Using the spin of an open shell in a 2-RDM bound: 6 electrons in 6 orbitals of triplet diazirine with its C–H4 and C–H5 bonds stretched to 2.40 Å

Triplet diazirine (CH₂N₂, SMILES C1N=N1, with its heavy atoms numbered from the left), with its C–H4 and C–H5 bonds stretched from 1.10 to 2.40 Å. Bond lengths in Å: C–N2, C–N3 1.40; N2–N3 1.37. We keep 6 electrons in 6 localized ROHF/6-31G orbitals of the triplet, and freeze the other 16. Filled in the mean field: 1 = π(C–N2–N3), 2 = sp(C). Half filled: 3 = π*(N2–N3), 4 = s(H4) − s(H5). Empty: 5 = σ*(H4–C–H5), 6 = p(C) − p(N2) − p(N3).

H = Σ h_pq E_pq + ½ Σ (pq|rs)(E_pq E_rs − δ_qr E_ps), where E_pq = a_p†a_q + b_p†b_q, and a and b annihilate up and down electrons. Our bounds are for this finite model, defined by these rounded integrals, with h_pq = h_qp, (pq|rs) = (qp|rs) = (rs|pq) and all others zero. Repulsion integrals under 5 were replaced by their mean field. All energies are in millihartree.
h11 = −2152, h22 = −2148, h33 = −1770, h44 = −1460, h55 = −1622, h66 = −1918, h14 = 74, h16 = −134, h23 = 19, h25 = 281, h35 = 26, h46 = −128
(11|11) = 433, (11|22) = 306, (11|33) = 447, (11|44) = 200, (11|55) = 241, (11|66) = 407, (22|22) = 474, (22|33) = 248, (22|44) = 269, (22|55) = 354, (22|66) = 427, (33|33) = 513, (33|44) = 183, (33|55) = 209, (33|66) = 365, (44|44) = 345, (44|55) = 332, (44|66) = 231, (55|55) = 361, (55|66) = 310, (66|66) = 506
(12|12) = 22, (13|13) = 128, (14|14) = 19, (15|15) = 7, (16|16) = 91, (24|24) = 55, (25|25) = 102, (26|26) = 57, (34|34) = 12, (36|36) = 52, (45|45) = 160, (46|46) = 21, (56|56) = 30
(11|14) = −46, (11|16) = −17, (11|23) = −6, (11|25) = −59, (11|35) = −14, (11|46) = 49, (22|14) = 14, (22|16) = 98, (22|25) = −125, (22|46) = 16, (33|14) = −64, (33|16) = −77, (33|23) = −7, (33|25) = −36, (33|35) = −19, (33|46) = 55, (44|14) = 28, (44|16) = 16, (44|25) = 43, (44|35) = 10, (44|46) = −35, (55|14) = 25, (55|16) = 46, (55|25) = −18, (55|35) = 8, (55|46) = −21, (66|14) = −17, (66|16) = 80, (66|23) = −6, (66|25) = −114, (66|35) = −6, (66|46) = 42
(12|24) = 20, (12|26) = 31, (12|45) = 23, (12|56) = −22, (13|15) = −8, (13|34) = −37, (13|36) = −79, (14|16) = 25, (14|25) = 8, (14|35) = 6, (14|46) = −15, (15|24) = 10, (15|26) = −12, (15|45) = 22, (16|25) = −47, (16|35) = 6, (23|25) = 5, (24|26) = 8, (24|34) = 7, (24|45) = 89, (24|56) = −32, (25|46) = −29, (26|45) = −7, (26|56) = −25, (34|36) = 24, (34|45) = 11, (34|56) = −5, (35|46) = −5, (45|56) = −48

How cheaply can we narrow the window on the energy E of the lowest triplet, and how much comes from its spin alone? The variational 2-RDM (two-electron reduced density matrix) lower bound, or bootstrap, is a semidefinite program. Its unknowns are the one- and two-body moments (expectation values), and it minimizes ⟨H⟩ under conditions that the true state meets. The moments that it finds, the minimizer, need not be those of any state. They can be taken real, and averaged over spin rotations and the changes of orbitals' signs that leave H unchanged. For an open shell, averaging over rotations makes the program smaller but the bound weaker. We start with the sum rules ⟨N⟩ = 6, ⟨E_pq N⟩ = 6⟨E_pq⟩ and ⟨S²⟩ = 2, and with ⟨O†O⟩ ≥ 0 for every O that removes two electrons (the P condition), adds two (Q) or moves one (G). Our plan from the start is to take the state with Sz = S in place of the average over rotations. In the first step we compare that with some cheap conditions, and then we set a target for the gap. At each later step we try further conditions, going on to larger ones, up to a limit, if none gains much. We shortlist them by their results, and from that list keep the cheapest that meets the target, or else the cheapest that gains at least three quarters as much as the best.

For orbital 1, say, α1 = a1†a1, β1 = b1†b1, α1′ = 1 − α1, n1 = E11, m1 = 2 − n1, q1 = n1 − 1, S1 is its spin, and z1 and s1 project on zero and single occupation. A configuration lists the number of electrons in each orbital. The upper bound comes from a trial state, here the lowest triplet eigenvector, at −7593.67. Its main configurations, with their weights rounded down, are 220110 77.6%, 022110 5.1%, 120111 4.9%, 120210 2.6%, 210120 2.5%, 210201 1.5%. Numbers are computed in floating point unless they are called proved. Proved bounds are rounded outwards. Unproved energies and gains can be off by 1 in their last digit, as we round them so that they add up. Working uses the printed numbers, an expectation value given without working uses the unrounded moments, and a 0 may be a small number rounded.

Step 1. P, Q and G give −7628.80, which leaves a gap of 35.13. We show a few of the moments, rounded, in units of 10⁻³. We mostly pick ones that differ a lot from the trial state's, or that a test below depends on.
moment | meaning | trial state | minimizer
q5 | excess electrons in σ*(H4–C–H5) | 17 | −320
s5 | σ*(H4–C–H5) singly occupied | 928 | 614
z2 | sp(C) empty | 13 | 65
S2·S4 | spin correlation of sp(C) and orbital 4 | 10 | −78
S3·S4 | spin correlation of π*(N2–N3) and orbital 4 | 1 | 110
S3·S5 | spin correlation of π*(N2–N3) and σ*(H4–C–H5) | 0 | 52
E52 | an electron from sp(C) to σ*(H4–C–H5) | −163 | 33
Against the trial state, the minimizer changes the terms of H that move no electrons by +30.0. Among the others, it saves most on moving an electron from sp(C) to σ*(H4–C–H5) (−31.8), then a pair from sp(C) to σ*(H4–C–H5) (−24.8), then a pair from π(C–N2–N3) to orbital 6 (−19.4).

In this step we search separately for inequalities that involve the total spin, and reserve up to two numbered tests for them, even if other kinds of test promise more. To find the other numbered tests, we scan thousands of simple inequalities at the minimizer, and pick a few that it breaks, favouring short ones with a large estimated gain. For contrast, we sometimes add one that it meets.

(1) Let T = S1 + S3, the spin of π(C–N2–N3) and π*(N2–N3), and R = S − T. They must couple to spin 1, so T·S = ½(S² + T² − R²) is 0 if T² = 0, and otherwise has these ranges: T² = ¾, −½ to 1; T² = 2, −1 to 2. So 4 T² − 3 T·S ≥ 0.
⟨T²⟩ = ⟨¾ s1 + ¾ s3 + 2 S1·S3⟩ = ¾(43) + ¾(368) + 2(−28) ≈ 252
⟨T·R⟩ = ⟨S1·S2 + S1·S4 + S1·S5 + S1·S6 + S2·S3 + S3·S4 + S3·S5 + S3·S6⟩ = −9 + 15 + 37 + (−8) + 11 + 110 + 52 + (−9) = 199
With T·S = T² + T·R, ⟨4 T² − 3 T·S⟩ = ⟨T² − 3 T·R⟩ = 252 − 3(199) = −345, which is impossible. The trial state gives 172. Mixing in 345/517 ≈ 67% of the trial state would repair it, so alone it can close at most that much of the gap.

(2) While σ*(H4–C–H5) holds one electron, the other orbitals have spin ½ or 3/2, to make 1 in all. Then S5·S = ½(S² + S5² − (S − S5)²) is 1 or −½. So S5·S ≤ s5.
⟨S5·S⟩ = ⟨¾ s5 + S1·S5 + S2·S5 + S3·S5 + S4·S5 + S5·S6⟩ = ¾(614) + 37 + (−14) + 52 + 129 + (−17) = 647.5
⟨s5 − S5·S⟩ = 614 − 647.5 = −33.5, which is impossible. The trial state gives 0.3.

(3) The spin of orbital 4 can couple to sp(C) only while that holds one electron, and S2·S4 is −¾ in a singlet and ¼ in a triplet. So S2·S4 ≥ −¾ s2.
⟨¾ s2 + S2·S4⟩ = ¾(38) + (−78) = −49.5, which is impossible. The trial state gives 62.

Erdahl's T2 condition is ⟨O†O + OO†⟩ ≥ 0 for any sum O of products of a creator followed by two annihilators. The three-body terms cancel. T2′ extends T2 by letting each of its two squares add its own single annihilators, on any of the same orbitals, to O. Braces limit O to some orbitals. Three sets in braces give the orbitals for each of O's three factors. We can ask that a few orbitals have a positive reduced density matrix, with only the electron numbers and spins that the other orbitals can complete. Its higher moments are new unknowns, shared with any other condition on those orbitals.
A condition's cost is its number of Lagrange multipliers: one for an equation or inequality, and r(r + 1)/2 for each spin block with r rows, which makes 2034 for P, Q and G. Its least eigenvalue is that of its matrix at the current minimizer, in the moments' units, with a row for each distinct product of operators. Its gain is the rise in the bound when we add it and solve again. A density matrix has a row for each allowed state. Higher moments are chosen to make the least eigenvalue as large as possible, even where kept conditions share them.
Instead of averaging over rotations, we can take the member |ψ⟩ of the multiplet with Sz = S. Its up and down moments are then separate unknowns, the sum rules say that N↑ − 4, N↓ − 2 and S₊ = Σ a_p†b_p annihilate it, and each block has one change in Sz instead of one spin.
To search for good orbitals for a type of condition, we estimate the gains of many choices, solve with up to three of the most promising, and list the best. Other candidates may just take the orbitals of a numbered test. In all we solve with 18 conditions, and list 11.
condition | cost | least eigenvalue | gain
(2) alone | 1 | – | 0.36
(1) alone | 1 | – | 2.69
(2) for every choice of orbitals | 6 | – | 0.64
(1) for every choice of orbitals | 15 | – | 3.24
density matrix of {2,4} | 15 | −8.3 | 1.38
(3) for every choice of orbitals | 30 | – | 1.12
density matrix of {1,3,6} | 103 | −4.2 | 7.10
T2′ on {1,2}†{2}{2,4,5} | 181 | −42 | 2.14
T2 on {1,2,3}†{2}{1,3,4,5,6} | 585 | −46 | 3.98
T2′ on {1,3,6} | 606 | −50 | 4.74
P, Q and G for Sz = S | 5772 | – | 22.58
Taking Sz = S gains most in this table, but we put a low cap on the others' cost. Adding all of T1 instead, as defined below, would gain 26.68 at a cost of 2695. As planned, we take Sz = S from now on, and the gap falls to 12.55. We set a target of 1.

Step 2.
moment | meaning | trial state | minimizer
q5 | excess electrons in σ*(H4–C–H5) | 17 | −150
m1n6 | holes in π(C–N2–N3) times electrons in orbital 6 | 67 | 203
α3 − β3 | spin density of π*(N2–N3) | 5 | 184
α5 − β5 | spin density of σ*(H4–C–H5) | 927 | 750
E61² | a pair from π(C–N2–N3) to orbital 6 | −1 | −155

(4) X = m1 − n6, or 2 less the electrons in π(C–N2–N3) and orbital 6, takes integer values, so X² ≥ X.
⟨X⟩ = ⟨m1 − n6⟩ = 189 − 148 = 41
⟨X²⟩ = ⟨α1′ + β1′ + α6 + β6 + 2 α1′β1′ − 2 α1′α6 − 2 β1′α6 − 2 α1′β6 − 2 β1′β6 + 2 α6β6⟩ = 71 + 118 + 94 + 54 + 2(55) − 2(62) − 2(64) − 2(24) − 2(53) + 2(36) = 113
⟨½X(X − 1)⟩ = ½(113) − ½(41) = 36, so it holds. The trial state gives 129.

T1 is like T2, but for products of three annihilators.
(5) This tests the amplitude for moving two electrons from π(C–N2–N3) and orbital 6 to π*(N2–N3) with the T1 operators u = a1a3b3 and v = a1b1a6, writing (u,v) for ⟨u†v + vu†⟩.
(u,u) = ⟨α1α3β3 + α1′α3′β3′⟩ = ⟨α1′ − α1′α3 − α1′β3 + α3β3⟩ = 71 − 58 − 53 + 49 = 9
(v,v) = ⟨α1β1α6 + α1′β1′α6′⟩ = ⟨α6 + α1′β1′ − α1′α6 − β1′α6⟩ = 94 + 55 − 62 − 64 = 23
(u,v) = ⟨−a3†b3†b1a6⟩ = −30
For O = 4u + 3v, (O,O) = 16(9) + 9(23) + 24(−30) = −369, which is impossible. The trial state gives 300.

Spin-resolved P, Q and G count only the part of O|ψ⟩ whose spin equals its Sz = M ≥ 0. With O′ = [S₊, O] and O″ = [S₊, O′], its squared norm is ⟨O†O⟩ − ⟨O′†O′⟩/(2M + 2) + ⟨O″†O″⟩/(2(2M + 2)(2M + 3)).
We solve with 11 conditions, and list 8.
condition | cost | least eigenvalue | gain
(4) for every choice of orbitals | 15 | – | 0.00
density matrix of {1,2} | 26 | – | 0.00
T1 on {1,3,6} | 92 | −24 | 1.93
T1 on {1}{1,3}{3,4,6} | 116 | −22 | 2.56
T2 on {1,3,4,6}†{1,3}{1,3} | 440 | −18 | 0.54
spin-resolved P | 906 | −1.6 | 0.13
spin-resolved Q | 906 | −1.4 | 0.06
spin-resolved G | 3960 | −11 | 0.63
We keep T1 on {1,3,6}, and the gap falls to 10.62.

Step 3. The unit is now 10⁻⁴.
moment | meaning | trial state | minimizer
q5 | excess electrons in σ*(H4–C–H5) | 169 | −1309
m1n6 | holes in π(C–N2–N3) times electrons in orbital 6 | 673 | 1615
α3 − β3 | spin density of π*(N2–N3) | 47 | 1603
α5 − β5 | spin density of σ*(H4–C–H5) | 9272 | 7713
E61² | a pair from π(C–N2–N3) to orbital 6 | −6 | −1239

(6) This tests the amplitude for moving an electron from π(C–N2–N3) to orbital 4 with the T1 operators u = b1a3a6, v = a3b4a6 and w = a3a6b6.
(u,u) = ⟨β1α3α6 + β1′α3′α6′⟩ = ⟨β1′ − β1′α3 − β1′α6 + α3α6⟩ = 255
(v,v) = ⟨α3β4α6 + α3′β4′α6′⟩ = ⟨1 − α3 − β4 − α6 + α3β4 + α3α6 + β4α6⟩ = 7024
(w,w) = ⟨α3α6β6 + α3′α6′β6′⟩ = ⟨1 − α3 − α6 − β6 + α3α6 + α3β6 + α6β6⟩ = 6972
(u,v) = ⟨b4†b1 − b4†b1α3 − b4†b1α6⟩ = −1412
(u,w) = ⟨−b6†b1 + b6†b1α3 + b6†b1α6⟩ = 1293
(v,w) = ⟨b6†b4 − b6†b4α3 − b6†b4α6⟩ = 133
For O = 5u + v − w, (O,O) = 25(255) + 7024 + 6972 + 10(−1412) − 10(1293) − 2(133) = −6945, which is impossible. The trial state gives 306.

We solve with 14 conditions, and list 10.
condition | cost | least eigenvalue | gain
(6) with any coefficients | 6 | −259 | 0.76
T1 on {1,4,5} | 92 | −106 | 0.18
T1 on {1}{1,3}{3,4,6} | 116 | −123 | 1.02
density matrix of {1,3,6} | 205 | – | 1.68
T2′ on {1,2} | 216 | 92 | 0.00
T1 on {3}{1,3,6}{1,4,6} | 222 | −290 | 3.87
density matrices of all pairs | 390 | – | 0.00
spin-resolved Q | 906 | −10 | 0.06
spin-resolved P | 906 | −30 | 0.16
spin-resolved G | 3960 | −107 | 0.44
We keep T1 on {3}{1,3,6}{1,4,6}, and the gap falls to 6.75.

Step 4.
moment | meaning | trial state | minimizer
q5 | excess electrons in σ*(H4–C–H5) | 169 | −753
α3 − β3 | spin density of π*(N2–N3) | 47 | 1131
α5 − β5 | spin density of σ*(H4–C–H5) | 9272 | 8295
E61² | a pair from π(C–N2–N3) to orbital 6 | −6 | −894
E35q4 | an electron from σ*(H4–C–H5) to π*(N2–N3), times excess electrons in orbital 4 | −23 | −200
Against the trial state, the minimizer changes the terms of H that move no electrons by +10.6. Among the others, it saves most on moving a pair from π(C–N2–N3) to orbital 6 (−8.1), then an electron from sp(C) to σ*(H4–C–H5) (−5.5), then a pair from sp(C) to σ*(H4–C–H5) (−5.2).

(7) This tests the amplitude for moving an electron from π(C–N2–N3) to orbital 4 with the T1 operators u = a4b4a5, v = a3a4b4 and w = b1a4a5.
(u,u) = ⟨α4β4α5 + α4′β4′α5′⟩ = ⟨1 − α4 − β4 − α5 + α4β4 + α4α5 + β4α5⟩ = 220
(v,v) = ⟨α3α4β4 + α3′α4′β4′⟩ = ⟨1 − α3 − α4 − β4 + α3α4 + α3β4 + α4β4⟩ = 176
(w,w) = ⟨β1α4α5 + β1′α4′α5′⟩ = ⟨β1′ − β1′α4 − β1′α5 + α4α5⟩ = 7615
(u,v) = ⟨−a3†a5 + a3†a5α4 + a3†a5β4⟩ = −134
(u,w) = ⟨b4†b1 − b4†b1α4 − b4†b1α5⟩ = 1383
(v,w) = ⟨−a3†b4†b1a5⟩ = −93
For O = 5u + 2v − w, (O,O) = 25(220) + 4(176) + 7615 + 20(−134) − 10(1383) − 4(−93) = −2319, which is impossible. The trial state gives 448. So alone it can close at most 2319/2767 ≈ 84% of the gap.

We solve with 24 conditions, and list 12. From a long list like this one we also drop some at random, but never the best of all.
condition | cost | least eigenvalue | gain
(7) alone | 1 | – | 0.11
(7) with any coefficients | 6 | −82 | 0.12
T1 on {2,5,6} | 92 | −24 | 0.04
density matrix of {1,3,6} | 205 | – | 1.18
T2′ on {1,2} | 216 | 85 | 0.00
T1 on {2,5}{1,4,6}{1,4,6} | 642 | −107 | 1.53
density matrices of {1,3,4}, {1,3,6}, {1,4,5} and {2,5,6} | 820 | – | 1.50
spin-resolved P | 906 | −28 | 0.14
spin-resolved Q | 906 | −33 | 0.10
T2 on {1,3,4}†{1,3}{3,6} | 1020 | −28 | 0.08
T1 on {1,2,4,5,6} | 2660 | −110 | 2.59
spin-resolved G | 3960 | −71 | 0.39
We keep T1 on {1,2,4,5,6}, and the gap falls to 4.16.

Step 5.
moment | meaning | trial state | minimizer
q5 | excess electrons in σ*(H4–C–H5) | 169 | −483
m1n6 | holes in π(C–N2–N3) times electrons in orbital 6 | 673 | 1303
α3 − β3 | spin density of π*(N2–N3) | 47 | 746
α5 − β5 | spin density of σ*(H4–C–H5) | 9272 | 8587
E61² | a pair from π(C–N2–N3) to orbital 6 | −6 | −587

(8) This tests the amplitude for moving two electrons from π(C–N2–N3) and orbital 6 to π*(N2–N3) with the T1 operators u = a1a3b3, v = a1b1a6, w = a3b3a4 and x = a1b2a5.
(u,u) = ⟨α1α3β3 + α1′α3′β3′⟩ = ⟨α1′ − α1′α3 − α1′β3 + α3β3⟩ = 324
(v,v) = ⟨α1β1α6 + α1′β1′α6′⟩ = ⟨α6 + α1′β1′ − α1′α6 − β1′α6⟩ = 576
(w,w) = ⟨α3β3α4 + α3′β3′α4′⟩ = ⟨1 − α3 − β3 − α4 + α3β3 + α3α4 + β3α4⟩ = 567
(x,x) = ⟨α1β2α5 + α1′β2′α5′⟩ = ⟨α5 + α1′β2′ − α1′α5 − β2′α5⟩ = 7985
(u,v) = ⟨−a3†b3†b1a6⟩ = −424
(u,w) = ⟨−a4†a1 + a4†a1α3 + a4†a1β3⟩ = 145
(u,x) = ⟨−a3†b3†b2a5⟩ = 166
(v,w) = 0
(v,x) = ⟨a6†b1†b2a5⟩ = 375
(w,x) = 0
For O = 17u + 12v − 4w − x, (O,O) = 289(324) + 144(576) + 16(567) + 7985 + 408(−424) − 136(145) − 34(166) − 96(0) − 24(375) + 8(0) = −13719, which is impossible. The trial state gives 30783. So alone it can close at most 13719/44502 ≈ 31% of the gap.

We solve with 15 conditions, and list 11.
condition | cost | least eigenvalue | gain
(8) alone | 1 | – | 0.09
(8) with any coefficients | 10 | −31 | 0.09
spin-resolved Q | 906 | −9.1 | 0.03
spin-resolved P | 906 | −11 | 0.04
T2′ on {1,3,6} | 1896 | −114 | 0.45
T1 on {1,2,3,5,6} | 2660 | −89 | 0.77
T1 on {1,3,4,5,6} | 2660 | −100 | 1.28
spin-resolved G | 3960 | −45 | 0.13
T2′ on {1,2,3,6}†{1,3}{1,3,4,6} | 6582 | −160 | 0.99
all of T1 | 8610 | −130 | 3.11
T2 on {1,3,4,5,6}†{1,2,3,6}{1,2,3,6} | 13140 | −104 | 0.41
We keep all of T1, and the gap falls to 1.05.

Step 6.
moment | meaning | trial state | minimizer
n3 | electrons in π*(N2–N3) | 1384 | 1713
q5 | excess electrons in σ*(H4–C–H5) | 169 | −89
α3 − β3 | spin density of π*(N2–N3) | 47 | 341
α5 − β5 | spin density of σ*(H4–C–H5) | 9272 | 8999
E61 | an electron from π(C–N2–N3) to orbital 6 | −2998 | −2813

We solve with 9 conditions, and list 7.
condition | cost | least eigenvalue | gain
density matrix of {1,3,6} | 205 | – | 0.15
spin-resolved P | 906 | −2.7 | 0.02
spin-resolved Q | 906 | −0.99 | 0.01
T1 on {1,3,4,5,6} | 2660 | 0.41 | 0.00
T1 on {1,2,3,4,5} | 2660 | 0.97 | 0.00
spin-resolved G | 3960 | −16 | 0.04
T2 on {1,3,4,5,6}†{1,3,6}{1,3,4,6} | 12060 | −18 | 0.11
The last addition has cut the gain of T1 on {1,3,4,5,6} from 1.28 to 0.00. We keep the density matrix of {1,3,6}, and the gap falls to 0.90.

That meets the target. All three spin-resolved conditions, in place of our additions, would leave 11.74. Leaving out each addition in turn would lose 0.00, 0.00, 0.00, 2.34 and 0.15. So T1 on {1,2,4,5,6}, the costliest that the target can spare, could now be dropped, which would save 2660 and leave a gap of 0.90. For comparison, P, Q and G for Sz = S would leave 1.05 with all of T1 at a cost of 8610, or 0.19 with all of T2′ at a cost of 109632.

For the conditions that we kept, the Lagrange multipliers write H as a constant plus terms with nonnegative expectation values (a sum-of-squares certificate, too long to print). Rounding them and the trial state, checking in exact arithmetic and rounding the result outwards proves −7594.58 ≤ E ≤ −7593.67.
Evaluating the certificate in the trial state shows where the remaining gap is, rounded so as to add up: 0.09 in P, 0.06 in Q, 0.28 in G, 0.36 in all of T1 and 0.11 in the density matrix of {1,3,6}. The other conditions have under 0.01 each.